A two-dimensional donor in a disc with a harmonic potential: Temple and Lehmann bounds

In effective atomic units, H = −½∇² − 1/r + ½r² acts in the 2D continuum region r < 1.5, with ψ = 0 at r = 1.5. States go as e^(imφ). Enclose E, the lowest level with m = 0. Levels are counted within that sector.

Bounds, including intermediate ones, are rounded outwards (lower ones down, upper ones up). Gaps and percentages come from the printed numbers.

If E < ρ ≤ E₂, the second level, then (H − E)(H − ρ) ≥ 0. That gives Temple's E ≥ ⟨H⟩ − variance/(ρ − ⟨H⟩) whenever ⟨H⟩ < ρ. The term ½r² is at least 0. Removing the wall at r = 1.5 lowers every level, to the Coulomb level n = 3/2, so E₂ ≥ −1²/(2·1.5²) ≥ −0.2223. A share 0.54 of the kinetic energy holds −1/r above its level n = 1/2, −2/0.54. The other 0.46 sees the empty cavity, whose second level exceeds 6.771, so E₂ ≥ 0.46·6.771 − 2/0.54 ≥ −0.5891. For a higher floor, a polynomial with one node whose local energy Hψ/ψ is proved to exceed 4.18 shows that E₂ does too. Rounding down, take ρ = 4.1.

Put r = 1.5x and write the radial function as f(x). On 0 < x < 1,
  Hf = [−16x f″ − 16f′ − (48 − 81x³)f]/(72x).
The measure is x dx, and f needs f(1) = 0. In two dimensions ⟨H²⟩ diverges without the cusp f′(0) = −3f(0), so that is imposed too. The first three basis functions are
  f₁ = 1 − 3x + 2x²,  Hf₁ = 2/9 − (4/3)x + (9/8)x² − (27/8)x³ + (9/4)x⁴
  f₂ = x² − x³,  Hf₂ = −8/9 + (4/3)x + (2/3)x² + (9/8)x⁴ − (9/8)x⁵
  f₃ = x³ − x⁴,  Hf₃ = −2x + (26/9)x² + (2/3)x³ + (9/8)x⁵ − (9/8)x⁶
i, j | ⟨fᵢ, fⱼ⟩ | ⟨fᵢ, Hfⱼ⟩ | ⟨Hfᵢ, Hfⱼ⟩
1, 1 | 1/60 | 251/10080 | 446539/1451520
1, 2 | −1/420 | −239/6720 | −722479/3193344
2, 2 | 1/168 | 383/20160 | 1687837/7983360
1, 3 | −1/420 | −79/3024 | −964039/3991680
2, 3 | 1/252 | 271/16632 | 11823137/51891840
3, 3 | 1/360 | 4967/332640 | 82734887/311351040

Alone, f₁ has ⟨H⟩ = 251/168 ≈ 1.494 and variance 16.226. Subtracting 16.226/2.606 ≈ 6.23 gives E ≥ −4.74.
The 2×2 secular equation 38016ε² − 120096ε − 321823 = 0 has roots −1.7311 and 4.8902 (rounded up), so E ≤ −1.7311. Lehmann's vector, which maximizes the Temple bound, is near
  f = f₁ + f₂ = 1 − 3x + 3x² − x³,
  Hf = −2/3 + (43/24)x² − (27/8)x³ + (27/8)x⁴ − (9/8)x⁵,
with ⟨H⟩ = −61/40 ≈ −1.5250 and variance 1.402. Subtracting 1.402/5.625 ≈ 0.2492 gives E ≥ −1.775.
The 3×3 secular equation ε³ − 19.9924ε² + 35.0886ε + 130.155 ≈ 0 has roots −1.7688, 4.1869 and 17.575 (rounded up), so E ≤ −1.7688. Lehmann's vector is near
  f = 7f₁ + 11f₂ − 3f₃ = 7 − 21x + 25x² − 14x³ + 3x⁴,
  Hf = −74/9 + (34/3)x + (157/24)x² − (205/8)x³ + (225/8)x⁴ − (63/4)x⁵ + (27/8)x⁶,
with ⟨H⟩ ≈ −1.74384 and variance 0.1638. Subtracting 0.1638/5.844 ≈ 0.02803 gives E ≥ −1.7719.

More polynomials close the gap, which is given relative to Δ = E₂ − E ≈ 5.95:
functions | Ritz upper | Temple with Ritz's vector | Lehmann lower | gap/Δ | seconds
1 | 1.5 | −4.8 | −4.8 | 1.1 | 0.002
2 | −1.731 | −1.888 | −1.774 | 0.0072 | 0.003
3 | −1.7688 | −1.7756 | −1.7719 | 5.2e-4 | 0.004
4 | −1.76961 | −1.76981 | −1.76972 | 1.8e-5 | 0.006
6 | −1.769626750 | −1.769626922 | −1.769626846 | 1.6e-8 | 0.009

The lower bound that each floor gives, with three functions:
floor | ρ | Lehmann
free atom | −0.2223 | −1.78473
shared kinetic energy | −0.5891 | −1.78982
local energy | 4.18 | −1.77060
At ρ = 4.1, raising the lower bound from −1.7719 to −1.769626846 closes 73% of the 3-function gap.

The sector's lowest level of H + gr² is concave in g, with slope ⟨r²⟩. Local-energy bounds put it above −1.74583 at g = 0.1, above −1.79370 at g = −0.1 and below −1.76962 at g = 0. The two chords give 0.2379 ≤ ⟨r²⟩ ≤ 0.2408.